CO₃²⁹⁺ as a zigzag: a lower bound from the local energy, built term by term

An electron moves around these fixed nuclei, with positions (x, y, z) in bohr:
  1: charge 6 at (0.731, 0.251, 0)
  2: charge 8 at (0.356, −0.089, 0)
  3: charge 8 at (−0.144, 0.161, 0)
  4: charge 8 at (−0.519, −0.179, 0)
E is the ground-state energy. In atomic units, without the constant repulsion between the nuclei, H = −∇²/2 + V, where V is the sum over the nuclei of −(charge)/(distance from the nucleus). Write Δ for ∇².
A variational calculation with many Gaussians gives E ≈ −70.86 (computed). The task is to prove a lower bound without a basis set.

Terms that are alike share a coefficient, and are written as sums:
  Σ is over all the nuclei
  Σ_A is over nucleus 1
  Σ_B is over nucleus 2
  Σ_C is over nucleus 3
  Σ_D is over nucleus 4
  Σ_L is over the pair (3, 4), 0.51 apart
  Σ_M is over the pair (2, 3), 0.56 apart
Inside a sum, a is the electron's distance from the first nucleus and b from the second. So |∇a| = 1 and Δa = 2/a, and c = ∇a·∇b is the cosine of the angle between the directions to the two nuclei. Also r² = x² + y² + z².

The local energy of φ = exp(−S) is
  W = Hφ/φ = V + ΔS/2 − |∇S|²/2.
For any state ψ, integration by parts gives ⟨ψ|H − W|ψ⟩ = ∫|∇ψ − ψ∇φ/φ|²/2 ≥ 0, so E ≥ inf W (Barta's inequality). Here S must be finite inside the region. It may have cusps, but no kink across a surface, which would add a delta function to W. W is concave in the coefficients of S, so optimizing them is a convex problem with one constraint for each configuration, and only a few constraints are active. Adding a multiple of f to S changes W at the rate Δf/2 − ∇S·∇f. It can raise the best bound by at most its coefficient times the sum of these rates, weighted by the active constraints' Lagrange multipliers. Limits are for ε → 0⁺. Where W diverges, the constraint is that its leading coefficient is not negative, and the rates are those of that coefficient. The rates use the printed coefficients. Multipliers and optimized values are only computed. The multipliers add up to 1, apart from those where W diverges, and negligible ones are left out. “Proved” means that W ≥ the bound was verified for all configurations by interval arithmetic on boxes, with 1/r as a coordinate far away, and with each pole bounded through its coefficient. Proved bounds are rounded down, and the gaps and their percentages come from the bounds and E as printed.

Start with S = α Σ_A(a) + β Σ_B(a) + γ Σ_C(a) + δ Σ_D(a), a product of orbitals on all the nuclei. W's poles at the nuclei must not be negative, so α ≥ 6, β ≥ 8, γ ≥ 8 and δ ≥ 8. But far away all the ∇a are parallel, so |∇S|² tends to at least 900, and the best bound is only −450. S needs each cusp only near its own nucleus.

Each new term comes from a scan of simple ones, with additive constants sized from the variational calculation. Every candidate in turn is added, with all the coefficients roughly optimized, and one is picked by how close its bound comes to the computed E, with a penalty for a long formula. The other candidates shown are sampled afterwards, favouring those that gain, but leaving out any that beat it or nearly tie. Pairs of the candidates shown are tried too, though some may be skipped. A pair is kept only if it looks clearly better than those tried that include the term picked and have no tiny coefficient. The search also tries dropping a term that it added earlier. These tries are reported only when they are adopted.

Round 1. About 350 candidates are tried for a term ηf, including these:
  f = x²/√(0.03 + r²), Δf = −7x²/((0.03 + r²)√(0.03 + r²)) + 3r²x²/((0.03 + r²)²√(0.03 + r²)) + 2/√(0.03 + r²).
  f = Σ_D(ln(0.2 + a)), Δf = Σ_D(2/(a(0.2 + a)) − 1/(0.2 + a)²).
  f = Σ_A(a²/(0.5 + a)), Δf = Σ_A(6/(0.5 + a) − 6a/(0.5 + a)² + 2a²/(0.5 + a)³).
  f = Σ_L((a − b)²), Δf = Σ_L(12 − 4a/b − 4b/a − 4c).
  f = ln(Σ_A(exp(−10a)) + Σ_B(exp(−10a)) + Σ_C(exp(−10a)) + 0.7 Σ_D(exp(−10a))).
  f = Σ_L(ab/(0.05 + a + b)), Δf = Σ_L(2a/(b(0.05 + a + b)) + 2b/(a(0.05 + a + b)) + 2c/(0.05 + a + b) − 2a(2 + c)/(0.05 + a + b)² − 2b(2 + c)/(0.05 + a + b)² + 4ab(1 + c)/(0.05 + a + b)³).
  f = ln(Σ(exp(−6a))), for which, with m for the sum, ∇m = Σ((−6 exp(−6a))∇a), Δm = Σ((36 − 12/a) exp(−6a)) and Δf = Δm/m − |∇m|²/m².
With all the coefficients optimized again:
  f | best η | bound
  x²/√(0.03 + r²) | no gain (meaning under about 1% of what is left to gain)
  Σ_D(ln(0.2 + a)) | 0.17 | −429.6
  Σ_A(a²/(0.5 + a)) | −0.71 | −429.1
  Σ_L((a − b)²) | −4.6 | −256.8
  ln(Σ_A(exp(−10a)) + Σ_B(exp(−10a)) + Σ_C(exp(−10a)) + 0.7 Σ_D(exp(−10a))) | −0.73 | −80.8
  Σ_L(ab/(0.05 + a + b)) | 18 | −246.7
  ln(Σ(exp(−6a))) | −1.4 | −74.3
Keep ln(Σ(exp(−6a))), so that S = α Σ_A(a) + β Σ_B(a) + γ Σ_C(a) + δ Σ_D(a) + η ln(Σ(exp(−6a))).
With η = −1.43, δ = 0.4, γ = 0.3, β = 0.4 and α = 0.1, E ≥ −74.4 is proved, which leaves a gap of 3.5 to the computed E.
At the optimum, the active constraints are:
  (1) (−0.108, 0.007, 0.095), 0.18 from nucleus 3: multiplier 0.56
  (2) (−0.187, 0.237, 0), 0.087 from nucleus 3: multiplier 0.35
  (3) (0.45, −0.07, 0), 0.096 from nucleus 2: multiplier 0.09

Round 2. About 350 candidates are tried for a term ζf, including these:
  f = ln(Σ_A(exp(−6a)) + Σ_B(exp(−6a)) + Σ_C(exp(−6a)) + 0.5 Σ_D(exp(−6a))).
  f = ln(Σ_A(exp(−15a)) + Σ_B(exp(−15a)) + Σ_C(exp(−15a)) + 0.03 Σ_D(exp(−15a))).
  f = ln(Σ_A(exp(−10a)) + Σ_B(exp(−10a)) + 0.1 Σ_C(exp(−10a)) + Σ_D(exp(−10a))).
  f = ln(Σ_A(exp(−6a)) + Σ_B(exp(−6a)) + Σ_C(exp(−6a)) + 30 Σ_D(exp(−6a))).
With all the coefficients optimized again:
  f | rates at (1), (2), (3) | weighted sum | best ζ | bound
  ln(Σ_A(exp(−6a)) + Σ_B(exp(−6a)) + Σ_C(exp(−6a)) + 0.5 Σ_D(exp(−6a))) | 7.5, −11, −11 | −0.64 | −1.7 | −73.4
  ln(Σ_A(exp(−15a)) + Σ_B(exp(−15a)) + Σ_C(exp(−15a)) + 0.03 Σ_D(exp(−15a))) | 13, −36, −38 | −8.7 | −0.032 | −74.1
  ln(Σ_A(exp(−10a)) + Σ_B(exp(−10a)) + 0.1 Σ_C(exp(−10a)) + Σ_D(exp(−10a))) | 30, −10, −23 | 11 | 0.075 | −73.7
  ln(Σ_A(exp(−6a)) + Σ_B(exp(−6a)) + Σ_C(exp(−6a)) + 30 Σ_D(exp(−6a))) | −4.7, 8.5, −5.4 | −0.14 | no gain
Keep ln(Σ_A(exp(−6a)) + Σ_B(exp(−6a)) + Σ_C(exp(−6a)) + 0.5 Σ_D(exp(−6a))), so that S = α Σ_A(a) + β Σ_B(a) + γ Σ_C(a) + δ Σ_D(a) + η ln(Σ(exp(−6a))) + ζ ln(Σ_A(exp(−6a)) + Σ_B(exp(−6a)) + Σ_C(exp(−6a)) + 0.5 Σ_D(exp(−6a))).
With ζ = −1.7, η = 0.27, δ = 0.7, γ = 0.05, β = 0.3 and α = 0.4, E ≥ −73.6 is proved, which leaves a gap of 2.7.

Round 3. The term ln(Σ(exp(−6a))) now adds little, as the others alone can reach −73.47.
Drop it, so that S = α Σ_A(a) + β Σ_B(a) + γ Σ_C(a) + δ Σ_D(a) + ζ ln(Σ_A(exp(−6a)) + Σ_B(exp(−6a)) + Σ_C(exp(−6a)) + 0.5 Σ_D(exp(−6a))).
With ζ = −1.43, δ = 0.6, γ = 0.1, β = 0.35 and α = 0.3, E ≥ −73.6 is proved, which leaves a gap of 2.7.
At the optimum, the active constraints are:
  (1) (−0.11, −0.06, 0.04), 0.23 from nucleus 3: multiplier 0.555
  (2) (−0.154, 0.245, 0), 0.085 from nucleus 3: multiplier 0.38
  (3) (0.44, −0.09, 0), 0.084 from nucleus 2: multiplier 0.06
  (4) (0.3, 0.08, 0), 0.18 from nucleus 2: multiplier 0.005

Round 4. About 350 candidates are tried for a term ηf, including these:
  f = ln(Σ_A(exp(−4a)) + Σ_B(exp(−4a)) + Σ_C(exp(−4a)) + 30 Σ_D(exp(−4a))).
  f = ln(5 Σ_A(exp(−8a)) + Σ_B(exp(−8a)) + Σ_C(exp(−8a)) + Σ_D(exp(−8a))).
  f = ln(Σ(exp(−6a))).
  f = Σ_M(ln(a + b)), Δf = Σ_M(2/(a(a + b)) + 2/(b(a + b)) − 2(1 + c)/(a + b)²).
With all the coefficients optimized again:
  f | rates at (1), (2), (3), (4) | weighted sum | best η | bound
  ln(Σ_A(exp(−4a)) + Σ_B(exp(−4a)) + Σ_C(exp(−4a)) + 30 Σ_D(exp(−4a))) | −11, 13, 5.0, 0.94 | −0.86 | −0.21 | −73.34
  ln(5 Σ_A(exp(−8a)) + Σ_B(exp(−8a)) + Σ_C(exp(−8a)) + Σ_D(exp(−8a))) | 18, −18, −17, 11 | 2.2 | 0.34 | −73.07
  ln(Σ(exp(−6a))) | 10.5, −11.1, −17.4, 5.27 | 0.59 | 0.31 | −73.42
  Σ_M(ln(a + b)) | 0.061, −5.8, −7.0, 5.8 | −2.6 | −0.24 | −72.93
Keep Σ_M(ln(a + b)), so that S = α Σ_A(a) + β Σ_B(a) + γ Σ_C(a) + δ Σ_D(a) + ζ ln(Σ_A(exp(−6a)) + Σ_B(exp(−6a)) + Σ_C(exp(−6a)) + 0.5 Σ_D(exp(−6a))) + η Σ_M(ln(a + b)).
With η = −0.24, ζ = −1.41, δ = 0.6, γ = 0.5, β = 0.7 and α = 0.3, E ≥ −73 is proved, which leaves a gap of 2.1.

So far, S = 0.3 Σ_A(a) + 0.7 Σ_B(a) + 0.5 Σ_C(a) + 0.6 Σ_D(a) − 1.41 ln(Σ_A(exp(−6a)) + Σ_B(exp(−6a)) + Σ_C(exp(−6a)) + 0.5 Σ_D(exp(−6a))) − 0.24 Σ_M(ln(a + b))
gives E ≥ −73. The gap is 3.0% of the binding energy, −E.

The search went further. Those steps are left out, as each gained little or was not proved, but they did lead to a better bound. The best one proved is E ≥ −72.53, which leaves a gap of 1.7, and comes from
  S = 0.39 Σ_A(a) + 0.43 Σ_B(a) + 0.45 Σ_C(a) + 0.7 Σ_D(a) − 1.83 ln(Σ_A(exp(−6a)) + Σ_B(exp(−6a)) + Σ_C(exp(−6a)) + 0.5 Σ_D(exp(−6a))) − 0.16 Σ_M(ln(a + b)) + 0.3 ln(5 Σ_A(exp(−8a)) + Σ_B(exp(−8a)) + Σ_C(exp(−8a)) + Σ_D(exp(−8a))) + 0.04 Σ_L(1/(a + b)).